Proving Temple's hypothesis for ¹Σ⁺, ³Σ⁺ and ³Π in BH₂⁵⁺ (line with spacings R and 2R, R = 1 bohr)

Two electrons move in the continuum around fixed nuclei: H(1), H(2) and B lie on a line in that order, with spacings R and 2R, where R = 1. In atomic units Ĥ = h₁ + h₂ + 1/r₁₂, with h = −∇²/2 − 1/r_H(1) − 1/r_H(2) − 5/r_B. Energies omit the nuclear repulsion, 1/1 + 5/2 + 5/3 ≈ 5.167. The point group is C∞v, of whose rotations about the z axis only multiples of 45° are used to sort the states. In each of the sectors ¹Σ⁺ (totally symmetric), ³Σ⁺ and ³Π (transforming like x), the levels are E₀ ≤ E₁ ≤ …, with each multiplet counted once. How much repulsion must a bound on E₁ keep for Temple's inequality to bound E₀?

Bounds are rounded outwards (lower ones and ρ down, upper ones up). Gaps and widths come from the printed numbers, and the gaps are rounded up.

For a normalized ψ of K symmetrized correlated Gaussians, λ = ⟨Ĥ⟩ is an upper bound and r = (Ĥ − λ)ψ is the residual. If λ < ρ ≤ E₁, then (Ĥ − E₀)(Ĥ − ρ) ≥ 0, which gives Temple's E₀ ≥ λ − ‖r‖²/(ρ − λ). Even with half its kinetic energy, h is certified to stay above −29. So with T the electrons' kinetic energy and any s > 0, Ĥ + c ≥ (T + s)/2 for c = 58 + s/2. Dividing the product by Ĥ + c discounts the residual's short wavelengths, and gives the weighted bound E₀ ≥ λ − μ(ρ + c)/(ρ − λ) for a certified μ ≥ 2⟨r|(T + s)⁻¹|r⟩. Both norms are rounded up far enough to cover the rounding of λ.

The states of h below −1.56 are counted by the eigenvalues above 1 of its Birman–Schwinger kernel. Expanding that in 1518 Sturmians, with a bound on the rest, shows that eigenvalue number 19 is at most 0.96, so there are only 18: 8×σ + 4×π + δ. Gaussian orbitals |i⟩ approximate those, and 3×π + 7×σ + δ more, marked °, allow for correlation. Bounds on their residuals prove h ≥ Σ eᵢ|i⟩⟨i| − 1.56(1 − P), where P projects on all 33. These are the main ones used below, with their radius about the centre of charge, their mean inverse distance from each kind of centre (which shows where they sit) and their e:

orbital | √⟨r²⟩ | ⟨1/r_H(1)⟩ | ⟨1/r_H(2)⟩ | ⟨1/r_B⟩ | e
1σ | 0.791 | 0.33 | 0.50 | 5.00 | −13.336
2σ | 1.06 | 0.50 | 0.89 | 1.09 | −4.314
1π | 1.26 | 0.33 | 0.49 | 1.26 | −3.933
3σ | 1.64 | 0.28 | 0.38 | 1.28 | −3.783
4σ | 1.8 | 1.05 | 1.26 | 0.66 | −3.285
2π | 1.9 | 0.49 | 0.65 | 0.58 | −2.377
5σ | 2.3 | 0.56 | 0.63 | 0.53 | −2.186
6σ | 2.4 | 0.80 | 0.62 | 0.58 | −2.024
3π | 2.6 | 0.26 | 0.34 | 0.59 | −1.960
7σ | 3.1 | 0.21 | 0.27 | 0.59 | −1.865
4π | 2.7 | 0.51 | 0.50 | 0.44 | −1.632
5π° | 2.1 | 0.30 | 0.40 | 0.98 | −0.961
9σ° | 1.9 | 0.60 | 1.06 | 0.98 | −0.827
11σ° | 2.3 | 0.75 | 0.65 | 0.95 | −0.598
6π° | 1.4 | 0.34 | 0.50 | 1.47 | −0.140
15σ° | 0.94 | 0.33 | 0.49 | 8.20 | 9.654

Without repulsion a configuration has its bare energy, the sum of its e. A state with an electron outside P is only known to lie above −13.336 − 1.56 = −14.896, a ceiling on every bound from these orbitals. Bazley's projection restores part of the repulsion: by Cauchy–Schwarz, 1/r₁₂ is at least the operator that is (Q r₁₂ Q)⁻¹ on a set Q of configurations and 0 elsewhere, so that replacement lowers every level. A bound is set either by an eigenvalue of the matrix inside Q or by something left outside. Q starts from the lowest two configurations. Each later step adds the lowest one outside if that holds the bound down, and otherwise the one that gains most at that step. The first few give a certificate: with their bare energies D on a diagonal and a rounded matrix M ≥ Q r₁₂ Q, completing squares in D + M⁻¹ − x leaves as many negative ones as there are eigenvalues below x. That is done with the exact M⁻¹ and shown rounded, without terms under 0.0005, and rounding M and x can leave it a little below the table's row for the same configurations. The conclusions use each table's last row, and not these short certificates. Each table also shows how far below λ the two bounds on E₀ fall with that ρ, rounded up.

¹Σ⁺ has 15·16/2 (σ⊗σ) + 7·8/2 (π⊗π) + 2·3/2 (δ⊗δ) = 151 configurations. With K = 128 (14 s), λ = −23.69898537, ‖r‖² = 2.92, s = 20, c = 68 and μ = 1.01×10⁻⁶.

added to Q | its bare energy | ρ set by | ρ | ρ − λ | Temple gap | weighted gap
nothing |  | 1σ 2σ | −17.650 | 6.04898537 | 0.483 | 0.00000841
(1σ)² | −13.336 − 13.336 = −26.672 | 1σ 2σ | −17.650 | 6.04898537 | 0.483 | 0.00000841
1σ 2σ | −13.336 − 4.314 = −17.650 | 1σ 3σ | −17.119 | 6.57998537 | 0.444 | 0.00000782
1σ 3σ | −13.336 − 3.783 = −17.119 | Q's matrix | −16.860 | 6.83898537 | 0.427 | 0.00000756
1σ 4σ | −13.336 − 3.285 = −16.621 | Q's matrix | −16.839 | 6.85998537 | 0.426 | 0.00000754
1σ 6σ | −13.336 − 2.024 = −15.360 | Q's matrix | −16.827 | 6.87198537 | 0.425 | 0.00000753
1σ 9σ° | −13.336 − 0.827 = −14.163 | Q's matrix | −16.819 | 6.87998537 | 0.425 | 0.00000752
all 151 |  | Q's matrix | −16.763 | 6.93598537 | 0.421 | 0.00000747

Dropping the repulsion already gives ρ > λ. For the first three, with x = −16.861:

rows of M | rows of M⁻¹, to four decimals | diagonal of D + M⁻¹ − x
0.439  −0.075  −0.098 | 2.3423  0.1233  0.1942 | −7.4687
−0.075  1.281  0.091 | 0.1233  0.7917  −0.0533 | 0.0027
−0.098  0.091  1.124 | 0.1942  −0.0533  0.9109 | 0.6529

The quadratic form is about −7.469(v₁ − 0.017v₂ − 0.026v₃)² + 0.658(v₃ − 0.076v₂)² + 0.0009v₂². Outside Q nothing is below 1σ 4σ at −16.621, so E₁ ≥ −16.861, against the table's −16.860.

³Σ⁺ has 15·14/2 (σ⊗σ) + 7·6/2 (π⊗π) + 2·1/2 (δ⊗δ) = 127 configurations. With K = 256 (47 s), λ = −16.813446, ‖r‖² = 2.53, s = 20, c = 68 and μ = 6.21×10⁻⁶.

added to Q | its bare energy | ρ set by | ρ | ρ − λ | Temple gap | weighted gap
nothing |  | 1σ 3σ | −17.119 | −0.305554 | no bound | no bound
1σ 2σ | −13.336 − 4.314 = −17.650 | Q's matrix | −16.888 | −0.074554 | no bound | no bound
1σ 3σ | −13.336 − 3.783 = −17.119 | 1σ 4σ | −16.621 | 0.192446 | 13.2 | 0.001658
1σ 4σ | −13.336 − 3.285 = −16.621 | Q's matrix | −16.256 | 0.557446 | 4.54 | 0.000577
1σ 7σ | −13.336 − 1.865 = −15.201 | Q's matrix | −16.234 | 0.579446 | 4.37 | 0.000555
1σ 11σ° | −13.336 − 0.598 = −13.934 | Q's matrix | −16.214 | 0.599446 | 4.23 | 0.000537
1σ 15σ° | −13.336 + 9.654 = −3.682 | Q's matrix | −16.206 | 0.607446 | 4.17 | 0.000530
all 127 |  | Q's matrix | −16.164 | 0.649446 | 3.90 | 0.000496

In this order it takes two configurations to lift ρ above λ. For the first three, with x = −16.257:

rows of M | rows of M⁻¹, to four decimals | diagonal of D + M⁻¹ − x
1.313  −0.076  −0.448 | 0.8222  0.0593  0.1675 | −0.5708
−0.076  1.158  −0.037 | 0.0593  0.8683  0.0265 | 0.0063
−0.448  −0.037  2.212 | 0.1675  0.0265  0.4865 | 0.1225

The quadratic form is about −0.571(v₁ − 0.104v₂ − 0.293v₃)² + 0.172(v₃ + 0.256v₂)² + 0.0012v₂². Outside Q nothing is below 1σ 5σ at −15.522, so E₁ ≥ −16.257, against the table's −16.256.

³Π has 15·7 (σ⊗π) + 7·2 (π⊗δ) = 119 configurations. With K = 128 (23 s), λ = −16.20812, ‖r‖² = 2.94, s = 20, c = 68 and μ = 2.85×10⁻⁵. This ψ also reaches ³Φ, which Bazley's bound puts above −14.896.

added to Q | its bare energy | ρ set by | ρ | ρ − λ | Temple gap | weighted gap
nothing |  | 1σ 2π | −15.713 | 0.49512 | 5.94 | 0.00301
1σ 1π | −13.336 − 3.933 = −17.269 | 1σ 2π | −15.713 | 0.49512 | 5.94 | 0.00301
1σ 2π | −13.336 − 2.377 = −15.713 | 1σ 3π | −15.296 | 0.91212 | 3.23 | 0.00165
1σ 3π | −13.336 − 1.960 = −15.296 | Q's matrix | −15.231 | 0.97712 | 3.01 | 0.00154
1σ 5π° | −13.336 − 0.961 = −14.297 | Q's matrix | −15.221 | 0.98712 | 2.98 | 0.00153
1σ 4π | −13.336 − 1.632 = −14.968 | Q's matrix | −15.210 | 0.99812 | 2.95 | 0.00151
1σ 6π° | −13.336 − 0.140 = −13.476 | Q's matrix | −15.202 | 1.00612 | 2.93 | 0.00150
all 119 |  | Q's matrix | −15.192 | 1.01612 | 2.90 | 0.00149

Dropping the repulsion already gives ρ > λ. For the first three, with x = −15.232:

rows of M | rows of M⁻¹, to four decimals | diagonal of D + M⁻¹ − x
1.071  −0.206  −0.265 | 0.9770  0.0855  0.1086 | −1.0600
−0.206  2.147  0.162 | 0.0855  0.4758  −0.0241 | −0.0052
−0.265  0.162  2.256 | 0.1086  −0.0241  0.4578 | 0.3938

The quadratic form is about −1.060(v₁ − 0.081v₂ − 0.102v₃)² + 0.405(v₃ − 0.038v₂)² + 0.0011v₂². Outside Q nothing is below 1σ 4π at −14.968, so E₁ ≥ −15.232, against the table's −15.231.

Below, E₀ is enclosed by λ and the smallest gap. Separate Ritz calculations bound E₁ from above. The width of E₀'s enclosure is given relative to the ionization energy (the ion's ground energy, from a separate trial function, less this level's upper bound: −13.334 + 23.698 = 10.364 for ¹Σ⁺, −13.334 + 16.813 = 3.479 for ³Σ⁺, −13.334 + 16.208 = 2.874 for ³Π).

sector | leading configurations of E₀ → E₁ (uncertified) | E₀ | width | E₁ | E₁ − E₀
¹Σ⁺ | (1σ)² (98%) → 1σ 2σ (84%) | [−23.69899284, −23.69898537] | 0.000072% | [−16.763, −16.746] | [6.935, 6.953]
³Σ⁺ | 1σ 2σ (90%) → 1σ 3σ (84%) | [−16.813942, −16.813446] | 0.014% | [−16.164, −16.153] | [0.649, 0.661]
³Π | 1σ 1π (96%) → 1σ 2π (94%) | [−16.20961, −16.20812] | 0.052% | [−15.192, −15.166] | [1.016, 1.044]

The second Ritz value of ψ's Gaussians, −16.476 in ¹Σ⁺, −16.150 in ³Σ⁺ and −15.160 in ³Π, is above E₁ and would be a false ρ. The lowest triplet is ³Σ⁺, as the same methods give ³Π ≥ −16.20961 and at least −14.896 in every other sector.